Bounds on the addition energy of a seven-site cluster with 12 bonds in the extended Hubbard model

The seven sites have one orbital each, and the 12 bonds are 1–2–…–7, 1–4, 1–7, 2–5, 3–5, 3–7 and 4–7. The Hamiltonian is H = −t Σ hᵢⱼ + U Σ nᵢ↑nᵢ↓ + V Σ (nᵢ − 1)(nⱼ − 1), where hᵢⱼ = Σσ (c†ᵢσ cⱼσ + h.c.) hops along a bond. Here t = −1, U = 3 and V = 1 on the bonds, so energies are in units of |t|.

E(N) is the lowest energy of this finite lattice model with N electrons and any spin. We bound Δ = E(7) + E(5) − 2E(6).

Bounds are rounded outwards (lower ones down, upper ones up). Differences and percentages come from the printed numbers.

The one-electron levels are −2.2470, −2.2044, −0.5550, 0, 0.6356, 0.8019 and 3.5688, so six free electrons close a shell below a gap of 0.5550. Site by site, the frontier orbitals are (0.23, −0.23, −0.52, 0.52, 0.42, 0, −0.42) at −0.5550 and (0.45, 0.45, −0.45, −0.45, 0, 0.45, 0) at 0. The interaction alone is least for occupations such as 1111010, 1111110 and 1111111, with 5, 6 and 7 electrons.

energy | N = 5 | N = 6 | N = 7 | second difference
free electrons | −9.4578 | −10.0128 | −10.0128 | 0.5550
least interaction energy | 0 | 0 | 0 | 0
best determinant found (upper bounds) | −7.340 | −7.289 | −6.120 | 1.118
Lanczos vector (upper bounds) | −7.737 | −7.809 | −6.635 | 1.246

The Lanczos vectors have spins 1/2, 0 and 1/2. To prove Δ > 0, lower bounds on E(5) and E(7) must add up to more than 2×(−7.809) = −15.618. For each N we minimize ⟨H⟩ over moments for which ⟨A†B⟩ is a positive semidefinite matrix and ⟨A†(Σnᵢ − N)⟩ = 0, averaging over the symmetry (1↔2, 3↔4, 5↔7), and verify the dual solution in interval arithmetic. For N = 5 and 7 every multiplet has a member with total Sᶻ = ½, so that is fixed too. Rung 0 draws A and B from 1, cᵢσ, nᵢ, nᵢ↑nᵢ↓, cᵢ↑cᵢ↓ and the spins Sᵢ, and each later rung adds a family, all together with adjoints, spin-rotated images and i ↔ j.

rung | added | most moments | seconds | E(5) ≥ | E(6) ≥ | E(7) ≥ | Δ ≥ | Δ ≤
0 | – | 159 | 0.2 | −10.067 | −10.381 | −9.549 | −3.998 | 6.390
1 | nᵢ↓cᵢ↑ on the 7 sites | 225 | 0.2 | −9.565 | −9.749 | −8.635 | −2.582 | 5.126
2 | c†c and cc on all 21 pairs (the D, Q and G conditions) | 1089 | 6.6 | −7.827 | −8.000 | −6.864 | 0.927 | 1.628
3 | Sᶻᵢcⱼ↑ + S⁻ᵢcⱼ↓ on the 12 bonds | 1439 | 8.7 | −7.825 | −7.996 | −6.854 | 0.939 | 1.620
4 | nᵢcⱼ↑ on the 12 bonds | 2076 | 14 | −7.807 | −7.938 | −6.799 | 1.012 | 1.504
5 | c†ⱼ↓cᵢ↑cᵢ↓ on the 12 bonds | 2964 | 27 | −7.795 | −7.918 | −6.785 | 1.038 | 1.464

Rung 2 is the first to prove Δ > 0. By the last, six electrons are favoured over both 5 and 7 for every chemical potential between −7.809 + 7.795 = −0.014 and −6.785 + 7.809 = 1.024. From rung 2 on, the interaction provably widens the free gap of 0.5550. The last brackets on the three energies are 0.058, 0.109 and 0.150 wide, which makes that on Δ 0.426 wide, or 34% of the trial states' |Δ|.

Rung 5 gives these bounds when it is told less about the sector.

rung 5 with | E(5) ≥ | E(6) ≥ | E(7) ≥ | Δ ≥ | Δ ≤
no condition on Sᶻ | −7.842 | −7.918 | −6.837 | 0.939 | 1.464
only ⟨Σnᵢ⟩ = N | −7.849 | −7.922 | −6.845 | 0.924 | 1.472

These are some of the last rung's uncertified moments, with the symmetry-averaged trial states' in brackets.

moment | N = 5 | N = 6 | N = 7
⟨n₁⟩ | 0.636 (0.634) | 0.746 (0.733) | 0.935 (0.924)
⟨n₃⟩ | 0.732 (0.729) | 0.963 (0.972) | 1.131 (1.148)
⟨n₅⟩ | 0.907 (0.916) | 0.979 (0.996) | 1.001 (1.016)
⟨n₆⟩ | 0.451 (0.443) | 0.624 (0.598) | 0.866 (0.823)
Σ⟨nᵢ↑nᵢ↓⟩ | 0.584 (0.627) | 0.869 (0.969) | 1.221 (1.335)

Around other electron numbers, rung 4 gives:

N | E(N) ≥ | E(N) ≤ | Δ ≥ | trial Δ | Δ ≤
2 | 0.901 | 0.902 | – | – | –
3 | −3.215 | −3.208 | 0.687 | 0.714 | 0.728
4 | −6.630 | −6.604 | 2.186 | 2.263 | 2.315
5 | −7.807 | −7.737 | 0.906 | 1.061 | 1.201
6 | −7.938 | −7.809 | 1.012 | 1.246 | 1.504
7 | −6.799 | −6.635 | 0.449 | 0.739 | 1.067
8 | −4.883 | −4.722 | 0.860 | 1.082 | 1.404
9 | −1.785 | −1.727 | 0.688 | 0.867 | 0.983
10 | 2.117 | 2.135 | – | – | –